Uncertainty principles compared for a quadratic potential with a 1/r⁴ core in three dimensions

(a) A particle in three dimensions has H = −∇² + V with V = 2r² + 1/(4r⁴) (ħ²/2m = 1). E₀ is its lowest energy with angular momentum ℓ = 3. Find which inequalities for the kinetic energy T bound E₀, and how well.
(b) As in (a), with V = 2r² + 2/r⁴.
(c) As in (a), with V = 2r² + 4/r⁴.

Bounds are rounded outwards (lower ones down, upper ones up). Gaps and percentages come from the rounded numbers as printed.

(a) Writing ψ = r³Yf(r), with Y a spherical harmonic, makes f a radial function in 9 dimensions, with ∇²f = f″ + 8f′/r and weight r⁸.

The radial field r^q has divergence (q + 8)r^(q − 1), so Cauchy–Schwarz gives 4T⟨r^(2q)⟩ ≥ (q + 8)²⟨r^(q − 1)⟩². The power means ⟨r^k⟩^(1/k) grow with k.

Hardy, q = −1. T ≥ (49/4)⟨1/r²⟩, so H ≥ U = 2r² + 49/(4r²) + 1/(4r⁴), and
  r⁴(U − 79/8) = 2r⁶ − 79r⁴/8 + 49r²/4 + 1/4 = 2r²(r² − 79/32)² + 31r²/512 + 1/4 ≥ 0
gives E₀ ≥ 79/8 = 9.875.

Coulomb, q = 0. With s = 1/⟨1/r⟩, T ≥ 16/s², while ⟨r²⟩ ≥ s² and ⟨1/r⁴⟩ ≥ 1/s⁴. So ⟨H⟩ ≥ F = 2s² + 16/s² + 1/(4s⁴), and
  s⁴(F − 45/4) = 2s⁶ − 45s⁴/4 + 16s² + 1/4 = 2s²(s² − 45/16)² + 23s²/128 + 1/4 ≥ 0
gives E₀ ≥ 45/4 = 11.25.

Heisenberg, q = 1. With s = √⟨r²⟩, T ≥ 81/(4s²), while ⟨r²⟩ = s² and ⟨1/r⁴⟩ ≥ 1/s⁴. So ⟨H⟩ ≥ F = 2s² + 81/(4s²) + 1/(4s⁴), and
  s⁴(F − 38/3) = 2s⁶ − 38s⁴/3 + 81s²/4 + 1/4 = 2s²(s² − 19/6)² + 7s²/36 + 1/4 ≥ 0
gives E₀ ≥ 38/3 > 12.6666.

Upper bound. The mean energy of any trial state is at least E₀. Take f = φ = e^(−7r²/10), so that f′/φ = −7r/5. Averaging over the normalized φ², ⟨rⁿ⁺²⟩/⟨rⁿ⟩ = 5(n + 9)/14, so ⟨1/r⁴⟩ = 28/125 and ⟨r²⟩ = 45/14. Then
  kinetic = ⟨49r²/25⟩ = 63/10
  potential = ⟨2r² + 1/(4r⁴)⟩ = 45/7 + 7/125 = 5674/875
and E₀ ≤ 63/10 + 5674/875 = 22373/1750 < 12.7846.

So 12.6666 ≤ E₀ ≤ 12.7846, a gap of 1.1% of the height above the bottom of the well (10.9). Numerically (uncertified) E₀ ≈ 12.78397. On the same scale the lower bounds 9.8750, 11.2500 and 12.6666 miss it by 27%, 14% and 1.1%, and the upper by 0.0058%.

(b) Hardy, q = −1. T ≥ (49/4)⟨1/r²⟩, so H ≥ U = 2r² + 49/(4r²) + 2/r⁴, and
  r⁴(U − 61/6) = 2r⁶ − 61r⁴/6 + 49r²/4 + 2 = 2r²(r² − 8/3)² + (1/2)(r² − 2)² + r²/36 ≥ 0
gives E₀ ≥ 61/6 > 10.1666.

Coulomb, q = 0. With s = 1/⟨1/r⟩, T ≥ 16/s², while ⟨r²⟩ ≥ s² and ⟨1/r⁴⟩ ≥ 1/s⁴. So ⟨H⟩ ≥ F = 2s² + 16/s² + 2/s⁴, and
  s⁴(F − 23/2) = 2s⁶ − 23s⁴/2 + 16s² + 2 = 2s²(s² − 3)² + (1/2)(s² − 2)² ≥ 0
gives E₀ ≥ 23/2 = 11.5.

Heisenberg, q = 1. With s = √⟨r²⟩, T ≥ 81/(4s²), while ⟨r²⟩ = s² and ⟨1/r⁴⟩ ≥ 1/s⁴. So ⟨H⟩ ≥ F = 2s² + 81/(4s²) + 2/s⁴, and
  s⁴(F − 103/8) = 2s⁶ − 103s⁴/8 + 81s²/4 + 2 = 2s²(s² − 13/4)² + (1/8)(s² − 4)² + s²/8 ≥ 0
gives E₀ ≥ 103/8 = 12.875.

Upper bound. Take f = φ = √r·e^(−3r²/4), so that f′/φ = 1/(2r) − 3r/2. Averaging over the normalized φ², ⟨rⁿ⁺²⟩/⟨rⁿ⟩ = (n + 10)/3, so ⟨1/r⁴⟩ = 3/16, ⟨1/r²⟩ = 3/8 and ⟨r²⟩ = 10/3. Then
  kinetic = ⟨9r²/4 − 3/2 + 1/(4r²)⟩ = 15/2 − 3/2 + 3/32 = 195/32
  potential = ⟨2r² + 2/r⁴⟩ = 20/3 + 3/8 = 169/24
and E₀ ≤ 195/32 + 169/24 = 1261/96 < 13.1355.

So 12.8750 ≤ E₀ ≤ 13.1355, a gap of 2.8% of the height above the bottom of the well (9.35). Numerically (uncertified) E₀ ≈ 13.13234. On the same scale the lower bounds 10.1666, 11.5000 and 12.8750 miss it by 32%, 17% and 2.8%, and the upper by 0.034%.

(c) Hardy, q = −1. T ≥ (49/4)⟨1/r²⟩, so H ≥ U = 2r² + 49/(4r²) + 4/r⁴, and
  r⁴(U − 461/44) = 2r⁶ − 461r⁴/44 + 49r²/4 + 4 = (r² − 11/4)²(2r² + 23/44) + 3/64 ≥ 0
gives E₀ ≥ 461/44 > 10.4772.

Coulomb, q = 0. With s = 1/⟨1/r⟩, T ≥ 16/s², while ⟨r²⟩ ≥ s² and ⟨1/r⁴⟩ ≥ 1/s⁴. So ⟨H⟩ ≥ F = 2s² + 16/s² + 4/s⁴, and
  s⁴(F − 47/4) = 2s⁶ − 47s⁴/4 + 16s² + 4 = 2s²(s² − 3)² + (1/4)(s² − 4)² ≥ 0
gives E₀ ≥ 47/4 = 11.75.

Heisenberg, q = 1. With s = √⟨r²⟩, T ≥ 81/(4s²), while ⟨r²⟩ = s² and ⟨1/r⁴⟩ ≥ 1/s⁴. So ⟨H⟩ ≥ F = 2s² + 81/(4s²) + 4/s⁴, and
  s⁴(F − 157/12) = 2s⁶ − 157s⁴/12 + 81s²/4 + 4 = 2s²(s² − 10/3)² + (1/4)(s² − 4)² + s²/36 ≥ 0
gives E₀ ≥ 157/12 > 13.0833.

Upper bound. Take f = φ = r^(3/4) e^(−3r²/4), so that f′/φ = 3/(4r) − 3r/2. Averaging over the normalized φ², ⟨rⁿ⁺²⟩/⟨rⁿ⟩ = (2n + 21)/6, so ⟨1/r⁴⟩ = 36/221, ⟨1/r²⟩ = 6/17 and ⟨r²⟩ = 7/2. Then
  kinetic = ⟨9r²/4 − 9/4 + 9/(16r²)⟩ = 63/8 − 9/4 + 27/136 = 99/17
  potential = ⟨2r² + 4/r⁴⟩ = 7 + 144/221 = 1691/221
and E₀ ≤ 99/17 + 1691/221 = 2978/221 < 13.4752.

So 13.0833 ≤ E₀ ≤ 13.4752, a gap of 4.5% of the height above the bottom of the well (8.71). Numerically (uncertified) E₀ ≈ 13.47026. On the same scale the lower bounds 10.4772, 11.7500 and 13.0833 miss it by 34%, 20% and 4.4%, and the upper by 0.057%.